Young-diagram inequalities for an SU(5) strip with three sites, one triangle and one pendant site per cell

For each n ∈ ℤ, the sites aₙ, bₙ and cₙ have five states (colours), P swaps two sites, and

H = Σₙ [4 [P(aₙ, bₙ) + P(aₙ, cₙ) + P(cₙ, aₙ₊₁)] + P(aₙ, aₙ₊₁)].

Bound the ground-state energy per cell, e, in exact rationals.

Bounds are rounded outwards (lower ones down, upper ones up). The gap and percentages come from the printed bounds.

Averaged over n, let x = ⟨P(aₙ, bₙ)⟩, y = ⟨P(aₙ, cₙ) + P(cₙ, aₙ₊₁)⟩/2 and z = ⟨P(aₙ, aₙ₊₁)⟩, so that e = 4x + 8y + z. A block here is two groups of sites, with one coupling inside each and one between them. The sum P(A) of all swaps in a group equals Σ(column − row) over the boxes of its Young diagram, which has at most five rows and is written by row lengths. The swaps across are P(A; B) = P(A ∪ B) − P(A) − P(B), and α⊗β → γ gives the diagrams of A, B and A ∪ B. A block's lowest level, averaged over its images under the lattice's symmetries, is a linear inequality on the means, and a linear program combines these.

Single bonds give x ≥ −1, y ≥ −1 and z ≥ −1, so e ≥ −4 − 8 − 1 = −13. Such blocks of three, four or five gain nothing in x, y and z alone.

Blocks of up to six sites:
- P(a₁, c₁, b₂, c₂, a₃; a₂) is least for [2111]⊗[1] → [21111], at −9 + 5 = −4, so x + 2y + 2z ≥ −4 (the last optimum had −5).
- 2P(a₁, a₂; c₁) − P(a₁, a₂) is least for [11]⊗[1] → [111], at 2(−3 + 1) − (−1) = −3, tied with [2]⊗[1] → [21], so 4y − z ≥ −3.
Then e = (14/5)x + (6/5)(x + 2y + 2z) + (7/5)(4y − z) ≥ −14/5 − 24/5 − 21/5 = −59/5 = −11.8. An optimal point is x = −1, y = −9/10, z = −3/5.

Bring in the uncoupled p = ⟨P(bₙ, cₙ) + P(cₙ, bₙ₊₁)⟩/2 and q = ⟨P(cₙ, cₙ₊₁)⟩, which must cancel in the end:
- 3P(c₁, b₂, c₂; a₂) − P(c₁, b₂, c₂) is least for [111]⊗[1] → [1111], at 3(−6 + 3) − (−3) = −6, tied with [21]⊗[1] → [211] and [3]⊗[1] → [31], so 3x + 6y − 2p − q ≥ −6.
- P(a₁, b₁, a₂, b₂, c₂; c₁) is least for [2111]⊗[1] → [21111], at −9 + 5 = −4, so 2y + 2p + q ≥ −4.
Then e = (7/8)x + (1/2)(x + 2y + 2z) + (7/8)(3x + 6y − 2p − q) + (7/8)(2y + 2p + q) ≥ −7/8 − 2 − 21/4 − 7/2 = −93/8 = −11.625. An optimal point is x = −1, y = −7/8, z = −5/8, p = −3/4, q = −3/4.

Bring in the uncoupled r = ⟨P(aₙ, bₙ₊₁) + P(bₙ, aₙ₊₁)⟩/2 and t = ⟨P(aₙ, cₙ₊₁) + P(cₙ, aₙ₊₂)⟩/2, which must cancel in the end:
- P(a₁, b₁, b₂, c₂; c₁, a₂) − P(c₁, a₂) is least for [1111]⊗[2] → [21111], at (−9 + 6 − 1) − 1 = −5, tied with [211]⊗[11] → [21111], [211]⊗[2] → [2211] and [22]⊗[2] → [222], so x + y + z + 2p + q + r ≥ −5.
- 3P(c₁, b₂, a₃; a₂) − P(c₁, b₂, a₃) is least for [111]⊗[1] → [1111], at 3(−6 + 3) − (−3) = −6, tied with [21]⊗[1] → [211] and [3]⊗[1] → [31], so 3x + 3y + 3z − p − r − t ≥ −6.
- P(a₁, b₂, a₃; c₁, a₂, c₂) is least for [111]⊗[21] → [21111], at −9 + 3 − 0 = −6, tied with [21]⊗[111] → [21111], so x + 2y + 2z + 2p + 2t ≥ −6.
Then e = (13/40)x + (1/5)(x + y + z + 2p + q + r) + (1/5)(3x + 3y + 3z − p − r − t) + (1/10)(x + 2y + 2z + 2p + 2t) + (37/40)(3x + 6y − 2p − q) + (29/40)(2y + 2p + q) ≥ −13/40 − 1 − 6/5 − 3/5 − 111/20 − 29/10 = −463/40 = −11.575. An optimal point is x = −1, y = −7/8, z = −23/40, p = −31/40, q = −7/10, r = −3/10, t = −11/40.

All two-group blocks of up to six among seven consecutive sites (ordered a₁, b₁, c₁, a₂, …), with 13 unknowns, give e ≥ −11.5265 from 10 inequalities, a separate certificate that is not printed. The uncoupled p, q, r and t were picked with hindsight, by trying subsets of the means in this program's certificate.

From above, take products of antisymmetrized blocks. A swap is −1 inside one, and between blocks its mean is the chance of equal colours. Periods of 1, 2, 3 and 4 cells were searched.
- Single sites, repeated every two cells: give colour 1 to a₁, b₂, colour 2 to b₁, c₁, c₂ and colour 3 to a₂. Then x = 0, y = 0 and z = 0, so e ≤ 0.
- Pairs, repeated every two cells: antisymmetrize a₂b₂ in colours {1, 2} and c₂a₃ in colours {3, 4}; give colour 5 to b₁, c₁. Then x = (0 − 1)/2 = −1/2, y = (3×0 − 1)/4 = −1/4 and z = 0, so e ≤ −4.
- Up to five sites, repeated every three cells: antisymmetrize a₁b₁c₁a₂b₂ in a singlet and c₂a₃b₃c₃ in colours {1, 2, 3, 4}. Then x = −1, y = (−4×1 + 2×1/5)/6 = −3/5 and z = (−1 + 2×1/5)/3 = −1/5, so e ≤ −9.

Numerically, weighted clusters of 7 sites certify e ≥ −11.159 (0.2 s for the best cluster tried), and a matrix-product state of bond dimension 32 certifies e ≤ −9.988 (14 s). The gap between the rational bounds −11.5265 (from all two-group blocks) and −9 is 2.53, about 20% of the best upper bound's depth below the infinite-temperature energy of 2.6.

The matrix-product state has x = −0.929, y = −0.758, z = −0.206, p = −0.606, q = −0.228, r = −0.007 and t = 0.183 (uncertified).

With coupling J on the z bonds, e = 4x + 8y + Jz. Leaving out the uncoupled pairs, the inequalities above give:

J | optimal x, y, z | e ≥
0 to 8 | −1, −9/10, −3/5 | −56/5 − (3/5)J
8 to 16 | 0, −1, −1 | −8 − J